Cutting an open chain of 14 sites into fragments: lower bounds in the attractive Hubbard model

The 14 sites have one orbital each, and the 13 bonds are 1–2–…–14. The Hamiltonian is H = −t Σ hᵢⱼ + U Σ nᵢ↑nᵢ↓, where hᵢⱼ = Σσ (c†ᵢσ cⱼσ + h.c.) hops along a bond. Here t = 1 and U = −4, so energies are in units of t.

We bound E₀, the lowest energy of this finite lattice model with 14 electrons, using interacting pieces of at most four sites.

Bounds are rounded outwards (lower ones down, upper ones up, after a tiny safety margin that can shift even round values). Gaps and percentages come from the printed numbers.

From above, the best determinant found gives −34.125 and a matrix-product state of bond dimension 200 gives E₀ ≤ −35.672, with a hopping energy of −13.0. For a lower bound, put xᵢ = nᵢ − 1 and qᵢ = xᵢ²/2. Since Σxᵢ = 0, the on-site terms equal −4Σqᵢ. If H is cut into pieces, E₀ is at least the sum of their lowest eigenvalues, each taken over all electron numbers N and spins S (Anderson's bound).

Start with the bonds. Each term is shared equally among those of the 13 pieces that contain it. Like pieces share a row.

piece | how many | N, S | energy ≥
−h₁₂ − 4q₁ − 2q₂ | 2 | 2, 0 | −4.0001
−h₂₃ − 2(q₂ + q₃) | 11 | 2, 0 | −3.2361

So E₀ ≥ −2×4.0001 − 11×3.2361 = −43.5973. The pieces' ground states disagree: ⟨q₂⟩ is 0.362 in {2, 3} but 0.400 in {1, 2} (the symmetry-averaged trial state has 0.401). Moving a little of a term to the piece where it contributes the higher energy raises the sum.

The next table tunes the shares, then adds a free-electron piece that spans the whole graph (its minimum is −Σ|one-electron levels|), and then lets overlapping pieces trade terms Sᵢ·Sⱼ, xᵢxⱼ and longer hops that cancel in the sum. A piece that lies inside a larger one is dropped.

pieces | how many | sites in each | equal | tuned | free piece | trades | gap/hopping energy | seconds
bonds | 13 | 2 | −43.60 | −43.53 | −41.47 | −41.47 | 45% | 0.4
stars (a site and its neighbours) | 12 | 3 | −38.13 | −37.11 | −37.11 | −37.06 | 11% | 0.7
connected sets of four | 11 | 4 | −38.08 | −36.60 | −36.60 | −36.36 | 5.3% | 1.4

For the connected sets of four, the three steps remove 61%, 0% and 10% of the equal shares' gap.

Here is a whole certificate on the connected sets of four, with the shares from the column “tuned” rounded. Two pieces are left with no terms. Copies are images under the twofold symmetry of H. A piece's slack is its mean in the symmetry-averaged trial state less its bound.

piece | copies | N, S | energy ≥ | slack
−(h₁₂ + h₂₃) − 0.3h₃₄ − 4(q₁ + q₂) − 3q₃ + 0.3q₄ | 2 | 3, 1/2 or 5, 1/2 | −6.855 | 0.076
−0.7h₃₄ − 0.9h₄₅ − 0.3h₅₆ − q₃ − 4.1q₄ − 2.6q₅ + 0.3q₆ | 2 | 4, 0 | −5.022 | 0.182
−0.1(h₄₅ + h₆₇) − 0.2h₅₆ − 0.2q₄ − q₅ − 0.8q₆ | 2 | 4, 0 | −1.233 | 0.044
−0.5h₅₆ − 0.8h₆₇ − 0.4h₇₈ − 0.4q₅ − 3.4q₆ − 2.9q₇ − 0.2q₈ | 2 | 4, 0 | −4.600 | 0.167
−0.1(h₆₇ + h₈₉) − 0.2h₇₈ − 0.1(q₆ + q₉) − 0.9(q₇ + q₈) | 1 | 4, 0 | −1.231 | 0.042

So E₀ ≥ −2×6.855 − 2×5.022 − 2×1.233 − 2×4.600 − 1.231 = −36.651. The slacks of all copies add up to 0.980, which is this certificate's gap up to rounding, and 37% of that lies in the piece on {3, 4, 5, 6} and its image. The best entry in the table of all the cuts gives −36.36 ≤ E₀ ≤ −35.672.